Li₃H⁹⁺ as a zigzag, lowest π state: a lower bound from the local energy of a combination of Slater functions

An electron moves around these fixed nuclei, with positions (x, y, z) in bohr:
  1: charge 1 at (2.3, 0.79, 0)
  2: charge 3 at (1.25, −0.16, 0)
  3: charge 3 at (−0.15, 0.54, 0)
  4: charge 3 at (−1.2, −0.41, 0)
E is the lowest level that is odd in z. In atomic units, without the constant repulsion between the nuclei, H = −∇²/2 + V, where V is the sum over the nuclei of −(charge)/(distance from the nucleus). The lowest such state is χ = z times a positive function, as it has no nodes beyond those that its symmetry forces. Since ∇²χ = 0, ∇²(χf) = χΔf, where Δf = ∇²f + 2∇χ·∇f/χ.
A variational calculation with many Gaussians gives E ≈ −5.0732 (computed). The task is to prove a lower bound without a basis set.

Terms that are alike share a coefficient, and are written as sums:
  Σ is over all the nuclei
  Σ_B is over nucleus 2
  Σ_C is over nucleus 3
  Σ_D is over nucleus 4
  Σ_K is over the pair (1, 2), 1.4 apart
  Σ_L is over the pair (3, 4), 1.4 apart
  Σ_M is over the pair (2, 3), 1.6 apart
Inside a sum, a is the electron's distance from the first nucleus and b from the second. So |∇a| = 1 and Δa = 4/a, and c = ∇a·∇b is the cosine of the angle between the directions to the two nuclei. Also r² = x² + y² + z².

For a positive function P, which may have cusps but no kink across a surface, the local energy of φ = χP is
  W = Hφ/φ = V − ΔP/(2P).
For any state ψ of this symmetry, integration by parts gives ⟨ψ|H − W|ψ⟩ = ∫|∇ψ − ψ∇φ/φ|²/2 ≥ 0, so E ≥ inf W (Barta's inequality). If P is a linear combination of fixed functions, W ≥ a given bound is one linear constraint on the coefficients for each point, so the best bound comes from linear programs, and needs no integrals. Only a few constraints are active. Adding a multiple of f to P changes W at the rate ((V − W)f − Δf/2)/P. The sum of these rates, weighted by the active constraints' Lagrange multipliers, is the rate at which the best bound starts to change, so it gives the coefficient's sign. The exception is an f that outgrows P far away, as a negative coefficient would then make P negative. Limits are for ε → 0⁺. Where W diverges, the constraint is that its leading coefficient is not negative, and the rates are those of that coefficient. The rates use the printed coefficients. Multipliers and optimized values are only computed. The multipliers add up to 1, apart from those where W diverges, and negligible ones are left out. “Proved” means that P > 0 and W ≥ the bound were verified for all configurations by interval arithmetic on boxes, with 1/r as a coordinate far away, and with each pole bounded through its coefficient. Proved bounds are rounded down, and the gaps and their percentages come from the bounds and E as printed.

Far away, W tends to −k²/2 if P falls off as exp(−kr), so the bound can only approach E if k ≤ √(−2E) ≈ 3.19. Start with equal orbitals on all the nuclei, P = Σ(exp(−2.9a)). At a nucleus, W has a pole with coefficient 5.8/P minus the charge. For one nucleus of each kind:
  nucleus 1: P ≈ 1.017, coefficient 4.703
  nucleus 2: P ≈ 1.028, coefficient 2.642
  nucleus 3: P ≈ 1.028, coefficient 2.642
  nucleus 4: P ≈ 1.017, coefficient 2.703
No pole is negative, and E ≥ −7.3 is proved, which leaves a gap of 2.2 to the computed E. W is lowest at (0.1, −0.5, 0), 1.1 from nucleus 3, which is constraint (1).

Each new term comes from a scan of simple ones, with exponents and constants sized from the variational calculation. Every candidate in turn is added, with all the coefficients roughly optimized, and is set aside if that fails or makes them very large. One of the rest is picked by how close its bound comes to the computed E, with a penalty for a long formula. The other candidates shown are sampled afterwards, favouring those that gain, but leaving out any that beat it or nearly tie. Pairs of the candidates shown are tried too, though some may be skipped. A pair is kept only if it looks clearly better than those tried that include the term picked and have no tiny coefficient. The search also tries dropping a term that it added earlier. These tries are reported only when they are adopted.

Round 1. About 140 candidates are tried for a term βf, including these:
  f = y² exp(−4√(1 + r²)), Δf = (2 + 16r²y²/(1 + r²) + 4r²y²/((1 + r²)√(1 + r²)) − 36y²/√(1 + r²)) exp(−4√(1 + r²)).
  f = Σ_C(a² exp(−4a)), Δf = Σ_C((10 − 32a + 16a²) exp(−4a)).
  f = y² exp(−4√(3 + r²)), Δf = (2 + 16r²y²/(3 + r²) + 4r²y²/((3 + r²)√(3 + r²)) − 36y²/√(3 + r²)) exp(−4√(3 + r²)).
  f = exp(−4√(3 + r²)), Δf = (16r²/(3 + r²) + 4r²/((3 + r²)√(3 + r²)) − 20/√(3 + r²)) exp(−4√(3 + r²)).
With all the coefficients optimized again:
  f | rate at (1) | best β | bound
  y² exp(−4√(1 + r²)) | 0.26 | 0.91 | −7.11
  Σ_C(a² exp(−4a)) | 0.29 | 4.9 | −6.60
  y² exp(−4√(3 + r²)) | 0.0082 | 15 | −7.17
  exp(−4√(3 + r²)) | 0.030 | 310 | −6.36
Keep exp(−4√(3 + r²)), so that P = Σ(exp(−2.9a)) + β exp(−4√(3 + r²)).
With β = 300, E ≥ −6.37 is proved, which leaves a gap of 1.3.
At the optimum, the active constraint is:
  (1) (−0.74, 0.12, 0), 0.70 from nucleus 4: multiplier 1

Round 2. About 140 candidates are tried for a term γf, including these:
  f = Σ_K(exp(−1.45a − 2.9b)), Δf = Σ_K((−5.8/a − 11.6/b + 2.1025(5 + 4c)) exp(−1.45a − 2.9b)).
  f = x² exp(−2.9√(1 + r²))/(1 + r²), Δf = (2/(1 + r²) − 26.1x²/((1 + r²)√(1 + r²)) − 18x²/(1 + r²)² + 8.41r²x²/(1 + r²)² + 14.5r²x²/((1 + r²)²√(1 + r²)) + 8r²x²/(1 + r²)³) exp(−2.9√(1 + r²)).
  f = Σ_C(a² exp(−4a)).
  f = Σ_K(ab exp(−1.45a − 1.45b)), Δf = Σ_K((4a/b + 4b/a − 2.9a(3 + c) − 2.9b(3 + c) + 2c + 4.205ab(1 + c)) exp(−1.45a − 1.45b)). It outgrows P far away, so γ ≥ 0.
  f = Σ_K(exp(−1.45a − 1.45b)/(a + b)), Δf = Σ_K((−5.8/(a(a + b)) − 5.8/(b(a + b)) + 4.205(1 + c)/(a + b) − 4/(a(a + b)²) − 4/(b(a + b)²) + 5.8(1 + c)/(a + b)² + 4(1 + c)/(a + b)³) exp(−1.45a − 1.45b)).
  f = x² exp(−4√(1 + r²)), Δf = (2 + 16r²x²/(1 + r²) + 4r²x²/((1 + r²)√(1 + r²)) − 36x²/√(1 + r²)) exp(−4√(1 + r²)).
With all the coefficients optimized again:
  f | rate at (1) | best γ | bound
  Σ_K(exp(−1.45a − 2.9b)) | −0.00072 | no gain (meaning under about 1% of what is left to gain)
  x² exp(−2.9√(1 + r²))/(1 + r²) | 0.14 | 5.5 | −6.04
  Σ_C(a² exp(−4a)) | 0.048 | 3.3 | −6.27
  Σ_K(ab exp(−1.45a − 1.45b)) | −0.037 | no gain
  Σ_K(exp(−1.45a − 1.45b)/(a + b)) | −0.0018 | no gain
  x² exp(−4√(1 + r²)) | 0.047 | 13 | −6.01
Keep x² exp(−4√(1 + r²)), so that P = Σ(exp(−2.9a)) + β exp(−4√(3 + r²)) + γx² exp(−4√(1 + r²)).
With γ = 13 and β = 160, E ≥ −6.01 is proved, which leaves a gap of 0.94.
At the optimum, the active constraints are:
  (1) (0.1, −0.6, 2.5), 2.8 from nuclei 2, 3 and 4: multiplier 0.59
  (2) (1, 0.9, 0), 1.1 from nucleus 2: multiplier 0.36
  (3) (0, −0.1, 0), 0.66 from nucleus 3: multiplier 0.05

Round 3. About 140 candidates are tried for a term δf, including these:
  f = Σ_C(a exp(−4a)), Δf = Σ_C((4/a − 24 + 16a) exp(−4a)).
  f = Σ_M(ab exp(−1.45a − 1.45b)), Δf = Σ_M((4a/b + 4b/a − 2.9a(3 + c) − 2.9b(3 + c) + 2c + 4.205ab(1 + c)) exp(−1.45a − 1.45b)). It outgrows P far away, so δ ≥ 0.
  f = x exp(−4√(3 + r²)), Δf = (16r²x/(3 + r²) + 4r²x/((3 + r²)√(3 + r²)) − 28x/√(3 + r²)) exp(−4√(3 + r²)).
  f = Σ_M(b exp(−2.9a)), Δf = Σ_M((4/b − 11.6b/a + 8.41b − 5.8c) exp(−2.9a)). It outgrows P far away, so δ ≥ 0.
  f = exp(−2.9√(1 + r²)), Δf = (8.41r²/(1 + r²) + 2.9r²/((1 + r²)√(1 + r²)) − 14.5/√(1 + r²)) exp(−2.9√(1 + r²)).
  f = Σ_L(b² exp(−2.9a)), Δf = Σ_L((10 − 11.6b²/a + 8.41b² − 11.6bc) exp(−2.9a)). It outgrows P far away, so δ ≥ 0.
  f = Σ_K((b − a) exp(−2.9b)), Δf = Σ_K((−4/a + 4/b − 11.6(b − a)/b + 5.8(c − 1) + 8.41(b − a)) exp(−2.9b)).
With all the coefficients optimized again:
  f | rates at (1), (2), (3) | weighted sum | best δ | bound
  Σ_C(a exp(−4a)) | −0.039, −0.042, 0.24 | −0.026 | −0.71 | −6.00
  Σ_M(ab exp(−1.45a − 1.45b)) | 3.1, 0.43, −0.25 | 2.0 | 0.17 | −5.84
  x exp(−4√(3 + r²)) | 0.00027, 0.0021, 0 | 0.00092 | 57 | −5.97
  Σ_M(b exp(−2.9a)) | 0.53, −0.47, −0.45 | 0.12 | no gain
  exp(−2.9√(1 + r²)) | 0.21, −0.0066, 0.51 | 0.15 | 7.3 | −5.69
  Σ_L(b² exp(−2.9a)) | 2.6, 1.3, −1.6 | 1.9 | 0.083 | −5.93
  Σ_K((b − a) exp(−2.9b)) | −0.055, 0.53, 0.26 | 0.17 | 0.34 | −5.96
Keep exp(−2.9√(1 + r²)), so that P = Σ(exp(−2.9a)) + β exp(−4√(3 + r²)) + γx² exp(−4√(1 + r²)) + δ exp(−2.9√(1 + r²)).
With δ = 7, γ = 40 and β = 70, E ≥ −5.7 is proved, which leaves a gap of 0.63.

Round 4. So far k = 2.9. Try other values in P = Σ(exp(−ka)) + β exp(−4√(3 + r²)) + γx² exp(−4√(1 + r²)) + δ exp(−k√(1 + r²)), optimizing the coefficients for each:
  k = 2.2: −6.08
  k = 2.5: −5.85
  k = 2.7: −5.70
  k = 2.9: −5.69
  k = 3.1: −5.88
So k stays at 2.9.

Round 5. About 140 candidates are tried for a term ηf, including these:
  f = Σ_D(a³ exp(−2.9a)), Δf = Σ_D((18a − 29a² + 8.41a³) exp(−2.9a)). It outgrows P far away, so η ≥ 0.
  f = Σ_B(a² exp(−2.9a)), Δf = Σ_B((10 − 23.2a + 8.41a²) exp(−2.9a)). It outgrows P far away, so η ≥ 0.
  f = Σ_M((a + b) exp(−1.45a − 1.45b)), Δf = Σ_M((4/a − 5.8(a + b)/a + 4/b − 5.8(a + b)/b − 5.8(1 + c) + 4.205(1 + c)(a + b)) exp(−1.45a − 1.45b)). It outgrows P far away, so η ≥ 0.
  f = Σ_K(exp(−2.9a − 1.45b)), Δf = Σ_K((−11.6/a − 5.8/b + 2.1025(5 + 4c)) exp(−2.9a − 1.45b)).
With all the coefficients optimized again:
  f | best η | bound
  Σ_D(a³ exp(−2.9a)) | no gain
  Σ_B(a² exp(−2.9a)) | 0.27 | −5.67
  Σ_M((a + b) exp(−1.45a − 1.45b)) | 0.79 | −5.53
  Σ_K(exp(−2.9a − 1.45b)) | 0.41 | −5.68
Keep Σ_M((a + b) exp(−1.45a − 1.45b)), so that P = Σ(exp(−2.9a)) + β exp(−4√(3 + r²)) + γx² exp(−4√(1 + r²)) + δ exp(−2.9√(1 + r²)) + η Σ_M((a + b) exp(−1.45a − 1.45b)).
With η = 0.8, δ = 7, γ = 30 and β = −20, E ≥ −5.55 is proved, which leaves a gap of 0.48.

So far, P = Σ(exp(−2.9a)) − 20 exp(−4√(3 + r²)) + 30x² exp(−4√(1 + r²)) + 7 exp(−2.9√(1 + r²)) + 0.8 Σ_M((a + b) exp(−1.45a − 1.45b))
gives E ≥ −5.55. The gap is 9.4% of the binding energy, −E.

The search went further. Those steps are left out, as each gained little or was not proved, but they did lead to a better bound. The best one proved is E ≥ −5.52, which leaves a gap of 0.45, and comes from
  P = Σ(exp(−2.9a)) + 22x² exp(−4√(1 + r²)) + 5 exp(−2.9√(1 + r²)) + 0.9 Σ_M((a + b) exp(−1.45a − 1.45b)) + 0.2 Σ_L((b² − a²) exp(−4b)).